The dipole moment μ_z of bismuthine from energy bounds alone

Bismuthine, BiH₃, has three equal bonds from Bi, spaced evenly about the z axis at the polar angle ∠HBiz, one of them in the yz plane. It has Bi–H = 1.81 Å and ∠HBiz = 55°. Ĥ is the Coulomb Hamiltonian of 8 electrons (18 more are frozen) in 8 orbitals: 4a₁² 4e⁴ 5a₁² of Hartree–Fock (RHF) in def2-TZVP (whose core potential replaces a further 60 electrons, not counted in the labels), and the span of their 4 most occupied MP2 natural virtuals. Its rounded integrals define a finite-basis problem, not the continuum one. Energies are in mEh, with totals counted from E(RHF) = −215.263 Eh. The Fock levels are 4a₁ −776, 4e −435, 5a₁ −367, 5e 230, 6a₁ 355 and 7a₁ 456. Percentages are uncertified weights of vectors in excitations i → a of the RHF determinant (only the largest are listed).

ψ is the lowest of 924 ¹A′ states (in Cs), and A is the dipole moment μ_z, Σqz over all charges q, about the centre of nuclear charge (in D). Operators are projected on these states. Enclose ⟨A⟩ in ψ from the concavity of the lowest energy of Ĥ + λA, using a sharp floor under the second level and these trial states, found anew at each λ in fixed orbitals: Ritz vectors in the Hartree–Fock determinant's Krylov spaces. Bounds are rounded outwards. Widths are taken from the printed bounds; other table entries, intermediate steps and diagnostics use unrounded values.

As exceptions, the worked example's bounds on ⟨A⟩, its δ, each λ* and ratios quoted in the text come from the printed numbers. The Ritz bound U is rounded up, and Temple's L down.

Shell by shell, RHF gives 13.263 (frozen electrons) − 2×1.338 (4a₁) − 4×3.056 (4e) + 2×0.162 (5a₁) ≈ −1.31. A's spectrum lies between A₋ = −26 and A₊ = 24.1. With ψ as a trial state, the lowest ¹A′ level of Ĥ + λ(A + 1.3) obeys E₀(λ) ≤ E₀(0) + λ(⟨A⟩ + 1.3). So ⟨A⟩ is enclosed by a Ritz bound U ≥ E₀(0) and Temple's L = E − σ²/(β − E) ≤ E₀(±λ), where E and σ are a trial state's mean energy and spread. β is the second level (at λ = 0, 74% 5a₁ → 5e) rounded down, and is proved by an untimed Cholesky factorization after lifting the lowest state. λ is in mEh per D.

Krylov 4 (4 functions) has U = −60.86. At λ = 5, L = −62.152 − 20.605²/(291 + 62.152) ≈ −63.36, so ⟨A⟩ ≥ −1.3 + (−63.36 + 60.86)/5 ≈ −1.8. At λ = −5, L = −63.236 − 22.539²/(288 + 63.236) ≈ −64.69, so ⟨A⟩ ≤ −1.3 + (−60.86 + 64.69)/5 ≈ −0.5.
λ | E | σ | β | L | ⟨A⟩
−20 | −92.11 | 36.1 | 259 | −95.82 | ≤ 0.5
−10 | −69.25 | 26.2 | 282 | −71.20 | ≤ −0.2
−5 | −63.24 | 22.5 | 288 | −64.69 | ≤ −0.5
−2 | −61.38 | 21.1 | 290 | −62.65 | ≤ −0.4
−1 | −61.05 | 20.7 | 291 | −62.28 | ≤ 0.2
0 | −60.87 | 20.5 | 291 | −62.07 | –
1 | −60.83 | 20.3 | 291 | −62.01 | ≥ −2.5
2 | −60.94 | 20.2 | 291 | −62.11 | ≥ −2.0
5 | −62.15 | 20.6 | 291 | −63.36 | ≥ −1.8
10 | −67.09 | 23.1 | 287 | −68.60 | ≥ −2.1
20 | −87.93 | 33.1 | 270 | −91.00 | ≥ −2.9

Summed over excited states, the uncertified curvature −E₀″(0) is χ = 2×3.03²/501 (40% 4e → 5e) + 2×1.18²/608 (42% 4e² → 5e²) + 2×5.72²/631 (69% 5a₁ → 7a₁) + … ≈ 0.149. If the uncertainty δ = U − L(0) = 1.21 and χ stayed constant, ±λ would give a width of 2δ/λ + χλ, which is least, 1.2, at λ* = √(2.42/0.149) ≈ 4.0. Of the actual 1.3, rounding aside, about 59% comes from curvature, 30% from the errors of L and the rest from the error of U. Upper bounds E cannot replace L: doing so at λ = ±0.05 would claim [−1.1950, −1.1877], and miss the true −1.1833.

For each trial space, trying round λ in a range set by λ*, the excitation gap and A's spread, and with the width in units of 0.129, the distance from RHF's −1.312 to the uncertified true −1.183:
trial | dimension | ms each | δ | λ* | best λ tried | lower | upper | width
RHF | 1 | <0.1 | 210 | 53 | ±20 | −17 | 15 | 250
Krylov 2 | 2 | 1 | 27 | 19 | ±20 | −4.7 | 2.7 | 57
Krylov 4 | 4 | 2 | 1.2 | 4.0 | ±5 | −1.8 | −0.5 | 10
Krylov 6 | 6 | 3 | 0.15 | 1.4 | ±1 | −1.41 | −0.95 | 3.6
Krylov 8 | 8 | 4 | 0.018 | 0.49 | ±0.5 | −1.26 | −1.11 | 1.2
Krylov 12 | 12 | 6 | 3.2×10⁻⁵ | 0.021 | ±0.02 | −1.1865 | −1.1802 | 0.049

From Krylov 4 to Krylov 12, δ shrinks 38000-fold and the width 210-fold. The RHF value, −1.31215, is first excluded by Krylov 8, and Krylov 12 proves that correlation in this space raises ⟨A⟩ by 0.1256 to 0.1320 D. ⟨A⟩ is negative, as Krylov 4 is the first to prove. Of the uncertified shift, 0.129, changes of occupation (chiefly 4e −0.082, 5a₁ −0.042, 5e +0.088, 6a₁ +0.034 and 7a₁ +0.008) supply 0.073. The other 0.056 is off-diagonal, A_pq times the density matrix, with its largest terms from 4e–5e (4×2.58×0.0232 ≈ 0.24), 5a₁–6a₁ (2×2.42×(−0.0215) ≈ −0.10) and 5a₁–7a₁ (2×3.16×(−0.0153) ≈ −0.097).

Varying ∠HBiz, with new orbitals but λ kept near its best value above, Krylov 12 gives:
∠HBiz | RHF value | β − U | δ | λ | lower | upper
55° | −1.31 | 352 | 3.2×10⁻⁵ | ±0.02 | −1.1865 | −1.1802
65° | −0.58 | 343 | 0.00014 | ±0.05 | −0.577 | −0.564
75° | 0.15 | 238 | 0.00086 | ±0.1 | 0.049 | 0.078

So ⟨A⟩ rises at each step from 55° to 75°, and it has opposite signs at 65° and 75°.